Density-matrix bounds for CH₃SeH as the orbital space grows

The model geometry is Cs, with these bond lengths in Å: C–Se 1.95; C–H1, C–H3 1.09; C–H2 1.09; Se–H4 1.47. Angles: H2–C–Se 106°, H1–C–Se 111°, H4–Se–C 95°. Dihedrals: H1–C–Se–H4 62°, H2–C–Se–H4 180°. H(M) is the Coulomb Hamiltonian of 10 electrons in the 5 highest filled orbitals of restricted Hartree–Fock/def2-SVP and the first M − 5 of their MP2 natural virtual orbitals, with 17 inner orbitals (13 a′, 4 a″) kept full. This finite model is defined by its integrals in double precision, and its lower bounds say nothing about the continuum.

Orbitals (Cs labels; main atomic weights; outer means beyond the valence shells):
1 (a′): σ(C–H2); C 2p 50%, H2 1s 20%
2 (a″): σ(C–H1, C–H3); C 2p 56%, H1/H3 1s 40%
3 (a′): σ(C–Se, C–H, Se–H); Se 4p 36%, C 2p 28%, H4 1s 23%
4 (a′): σ(C–Se); Se 4p 59%, C 2p 19%
5 (a″): Se 4p
6 (a′): σ*(C–Se); Se 4p 47%, C 2p 32%
7 (a′): σ*(Se–H4); H4 1s 30%, Se 4p 29%, non-valence 31%
8 (a″): σ*(C–H1, C–H3); H1/H3 1s 44%, C 2p 34%, non-valence 22%
9 (a′): σ*(C–H2); C 2p 40%, H2 1s 35%
10 (a″): outer
11 (a″): outer Se d

E(M) is its lowest singlet eigenvalue, in millihartree (mEh) from the Hartree–Fock determinant Φ, at −2439.7067 hartree. How tight are the lower bounds at M = 6, 7, 8, 9, 10 and 11, and does a bound for one space hold in the next?

Energy bounds are rounded outwards (lower ones down, upper ones up), and the tabulated MP2, CCSD and CCSD(T) energies towards E. The gaps and percentages that follow come from the printed numbers, and are rounded up where marked ≤.

⟨H⟩ is linear in the one- and two-electron density matrices (the moments), so its minimum under conditions that every state obeys is a lower bound, here certified in interval arithmetic. The minimizing moments are called the optimum. With annihilators a, occupations n = a†a and their total N, ⟨B†B⟩ ≥ 0 for any linear combination B of monomials aa (D), a†a† (Q) or a†a (G). For aaa (T1) or a†aa (T2), the three-electron terms cancel in ⟨B†B + BB†⟩ ≥ 0. The moments are spin-invariant, and obey the sum rules ⟨X(N − 10)⟩ = ⟨XS_z⟩ = 0 for X = 1 or a†a.

The MP2 occupations of orbitals 6 to 11 are 0.025, 0.019, 0.013, 0.013, 0.011, 0.011. Full CI gives the trial states Ψ, which are numerically exact.
M | determinants | totally symmetric singlet functions | distinct moments | E ≤
6 | C(6,5)² = 36 | 13 | 204 | −12.0552
7 | C(7,5)² = 441 | 106 | 365 | −26.6403
8 | C(8,5)² = 3,136 | 606 | 583 | −37.3357
9 | C(9,5)² = 15,876 | 2,688 | 918 | −53.1288
10 | C(10,5)² = 63,504 | 9,772 | 1,358 | −68.70
11 | C(11,5)² = 213,444 | 30,592 | 1,957 | −84.59

Lower bounds, each with its gap over the correlation energy −E(M) and its seconds (– was not run):
M | DQ | DQG | DQG+T1 | DQG+T1+T2
6 | −12.0553 (≤ 0.00083%, 0.08) | −12.0553 (≤ 0.00083%, 0.2) | −12.0553 (≤ 0.00083%, 0.3) | −12.0553 (≤ 0.00083%, 1.0)
7 | −40.81 (53%, 0.2) | −27.318 (2.5%, 0.4) | −26.887 (0.93%, 0.7) | −26.6472 (0.026%, 4.2)
8 | −118.0 (216%, 0.3) | −43.17 (16%, 0.7) | −39.50 (5.8%, 1.7) | −37.4111 (0.20%, 12)
9 | −301 (467%, 0.9) | −64.80 (22%, 1.9) | −56.89 (7.1%, 3.5) | −53.3210 (0.36%, 31)
10 | −952 (1286%, 2.5) | −85.51 (24%, 2.4) | −74.19 (8.0%, 8.5) | –
11 | −1237 (1362%, 6.9) | −104.23 (23%, 8.3) | −92.06 (8.8%, 21) | –
At M = 6 there are only two holes, for which Q is exact.

At M = 7 (moments are uncertified), the DQG optimum violates T1, for example on orbitals 3 [σ(C–Se, C–H, Se–H)], 4 [σ(C–Se)], 5 [Se 4p], 6 [σ*(C–Se)] and 7 [σ*(Se–H4)]. Take B₁ = a₅↑a₄↑a₃↓, B₂ = a₅↑a₄↓a₃↑, B₃ = a₆↓a₆↑a₅↑ and B₄ = a₇↓a₇↑a₅↑ (braces are anticommutators).
rounded mean of | Ψ | DQG
{B₁†, B₁} = n₃↓n₄↑n₅↑ + (1−n₃↓)(1−n₄↑)(1−n₅↑) = 1 − n₃↓ − n₄↑ − n₅↑ + n₃↓n₄↑ + n₃↓n₅↑ + n₄↑n₅↑ | 0.9790 | 0.9821
{B₂†, B₂} = n₃↑n₄↓n₅↑ + (1−n₃↑)(1−n₄↓)(1−n₅↑) | 0.9790 | 0.9819
{B₃†, B₃} = n₅↑n₆↑n₆↓ + (1−n₅↑)(1−n₆↑)(1−n₆↓) | 0.0151 | 0.0097
{B₄†, B₄} = n₅↑n₇↑n₇↓ + (1−n₅↑)(1−n₇↑)(1−n₇↓) | 0.0066 | 0.0059
{B₁†, B₂} = [n₅↑ + (1−n₅↑)]a†₃↓a†₄↑a₄↓a₃↑ = a†₃↓a†₄↑a₄↓a₃↑ | −0.0033 | −0.0030
{B₁†, B₃} = [n₅↑ + (1−n₅↑)]a†₃↓a†₄↑a₆↓a₆↑ = a†₃↓a†₄↑a₆↓a₆↑ | −0.0356 | −0.0355
{B₁†, B₄} = [n₅↑ + (1−n₅↑)]a†₃↓a†₄↑a₇↓a₇↑ = a†₃↓a†₄↑a₇↓a₇↑ | 0.0297 | 0.0271
{B₂†, B₃} = [n₅↑ + (1−n₅↑)]a†₃↑a†₄↓a₆↓a₆↑ = a†₃↑a†₄↓a₆↓a₆↑ | 0.0356 | 0.0355
{B₂†, B₄} = [n₅↑ + (1−n₅↑)]a†₃↑a†₄↓a₇↓a₇↑ = a†₃↑a†₄↓a₇↓a₇↑ | −0.0297 | −0.0271
{B₃†, B₄} = [n₅↑ + (1−n₅↑)]a†₆↑a†₆↓a₇↓a₇↑ = a†₆↑a†₆↓a₇↓a₇↑ | 0.0042 | 0.0048
For B = B₁ − B₂ + 11B₃ − 13B₄, the last column gives ⟨B†B + BB†⟩ = 0.9821 + 0.9819 + 121×0.0097 + 169×0.0059 + 2×0.0030 − 22×0.0355 − 26×0.0271 − 22×0.0355 − 26×0.0271 − 286×0.0048 = −0.2032, against 0.5951 in Ψ. Alone, this 4×4 block gives E ≥ −27.293, closing 3.7% of the gap.

At M = 7, the DQG optimum violates T2, for example on orbitals 3 [σ(C–Se, C–H, Se–H)], 4 [σ(C–Se)] and 5 [Se 4p]. Take B₁ = a†₄↓a₅↓a₃↑ and B₂ = a†₅↑a₄↑a₃↑.
rounded mean of | Ψ | DQG
{B₁†, B₁} = n₃↑(1−n₄↓)n₅↓ + (1−n₃↑)n₄↓(1−n₅↓) = n₄↓ − n₃↑n₄↓ + n₃↑n₅↓ − n₄↓n₅↓ | 0.0080 | 0.0081
{B₂†, B₂} = n₃↑n₄↑(1−n₅↑) + (1−n₃↑)(1−n₄↑)n₅↑ | 0.0044 | 0.0006
{B₁†, B₂} = [n₃↑ + (1−n₃↑)]a†₅↑a†₅↓a₄↓a₄↑ = a†₅↑a†₅↓a₄↓a₄↑ | 0.0033 | 0.0038
In the last column the cross term's size exceeds the Cauchy–Schwarz limit √(0.0081×0.0006) = 0.0022. For B = B₁ − 2B₂, ⟨B†B + BB†⟩ = 0.0081 + 4×0.0006 − 4×0.0038 = −0.0047, against 0.0124 in Ψ. Alone, this 2×2 block gives E ≥ −27.299, closing 2.8% of the gap.

At M = 8, the DQG optimum violates T1, for example on orbitals 4 [σ(C–Se)], 5 [Se 4p], 6 [σ*(C–Se)], 7 [σ*(Se–H4)] and 8 [σ*(C–H1, C–H3)]. Take B₁ = a₇↑a₆↑a₄↓ and B₂ = a₈↓a₇↑a₅↑.
rounded mean of | Ψ | DQG
{B₁†, B₁} = n₄↓n₆↑n₇↑ + (1−n₄↓)(1−n₆↑)(1−n₇↑) = 1 − n₄↓ − n₆↑ − n₇↑ + n₄↓n₆↑ + n₄↓n₇↑ + n₆↑n₇↑ | 0.0016 | 0.0031
{B₂†, B₂} = n₅↑n₇↑n₈↓ + (1−n₅↑)(1−n₇↑)(1−n₈↓) | 0.0014 | −0.0001
{B₁†, B₂} = −[n₇↑ + (1−n₇↑)]a†₄↓a†₆↑a₈↓a₅↑ = −a†₄↓a†₆↑a₈↓a₅↑ | −0.0008 | −0.0017
The last column's −0.0001 for B₂ is already impossible, and the cross term makes it worse. For B = B₁ + 2B₂, ⟨B†B + BB†⟩ = 0.0031 − 4×0.0001 − 4×0.0017 = −0.0041, against 0.0040 in Ψ. Alone, this 2×2 block gives E ≥ −43.13, closing 0.7% of the gap.

At M = 8, the DQG optimum violates T2, for example on orbitals 3 [σ(C–Se, C–H, Se–H)], 4 [σ(C–Se)], 5 [Se 4p], 7 [σ*(Se–H4)] and 8 [σ*(C–H1, C–H3)]. Take B₁ = a†₃↓a₇↑a₅↑, B₂ = a†₄↓a₇↑a₅↑ and B₃ = a†₅↓a₈↑a₅↑.
rounded mean of | Ψ | DQG
{B₁†, B₁} = (1−n₃↓)n₅↑n₇↑ + n₃↓(1−n₅↑)(1−n₇↑) = n₃↓ − n₃↓n₅↑ − n₃↓n₇↑ + n₅↑n₇↑ | 0.0055 | 0.0038
{B₂†, B₂} = (1−n₄↓)n₅↑n₇↑ + n₄↓(1−n₅↑)(1−n₇↑) | 0.0045 | 0.0030
{B₃†, B₃} = n₅↑(1−n₅↓)n₈↑ + (1−n₅↑)n₅↓(1−n₈↑) | 0.0007 | 0.0006
{B₁†, B₂} = −[n₅↑n₇↑ − (1−n₅↑)(1−n₇↑)]a†₄↓a₃↓ = (1 − n₅↑ − n₇↑)a†₄↓a₃↓ | 0.0032 | 0.0034
{B₁†, B₃} = −[n₅↑ + (1−n₅↑)]a†₅↓a†₇↑a₈↑a₃↓ = −a†₅↓a†₇↑a₈↑a₃↓ | 0.0001 | 0.0009
{B₂†, B₃} = −[n₅↑ + (1−n₅↑)]a†₅↓a†₇↑a₈↑a₄↓ = −a†₅↓a†₇↑a₈↑a₄↓ | −0.0005 | −0.0019
For B = B₁ − B₂ − B₃, the last column gives ⟨B†B + BB†⟩ = 0.0038 + 0.0030 + 0.0006 − 2×0.0034 − 2×0.0009 − 2×0.0019 = −0.0050, against 0.0031 in Ψ. Alone, this 3×3 block gives E ≥ −43.05, closing 2.1% of the gap.

The best bounds enclose the fall in E at each step. The last two columns name the first trial state that lies below the smaller space's lower bound.
step | at least | at most | undercuts DQG | undercuts DQ
6 → 7 | −12.0553 − (−26.6403) = 14.585 | −12.0552 − (−26.6472) = 14.592 | M = 7 | M = 7
7 → 8 | −26.6472 − (−37.3357) = 10.6885 | −26.6403 − (−37.4111) = 10.7708 | M = 8 | M = 9
8 → 9 | −37.4111 − (−53.1288) = 15.7177 | −37.3357 − (−53.3210) = 15.9853 | M = 9 | none here
9 → 10 | −53.3210 − (−68.70) = 15.379 | −53.1288 − (−74.19) = 21.0612 | M = 10 | none here
10 → 11 | −74.19 − (−84.59) = 10.4 | −68.70 − (−92.06) = 23.36 | none here | none here
So a bound does not carry over: the best one for M = 6, 7, 8, 9 or 10 is provably false in the next space.

Floating-point approximations, and the side of E(M) on which the bounds put them:
M | MP2 | CCSD | CCSD(T)
6 | −7.9 above | −12.0553 undecided | −12.0553 undecided
7 | −17.5 above | −26.609 above | −26.6293 above
8 | −26.5 above | −37.225 above | −37.303 above
9 | −39.5 above | −52.930 above | −53.065 above
10 | −53.9 above | −68.35 above | −68.58 above
11 | −68.5 above | −84.08 above | −84.41 above
With all 44 virtual orbitals, MP2 gives −177.1.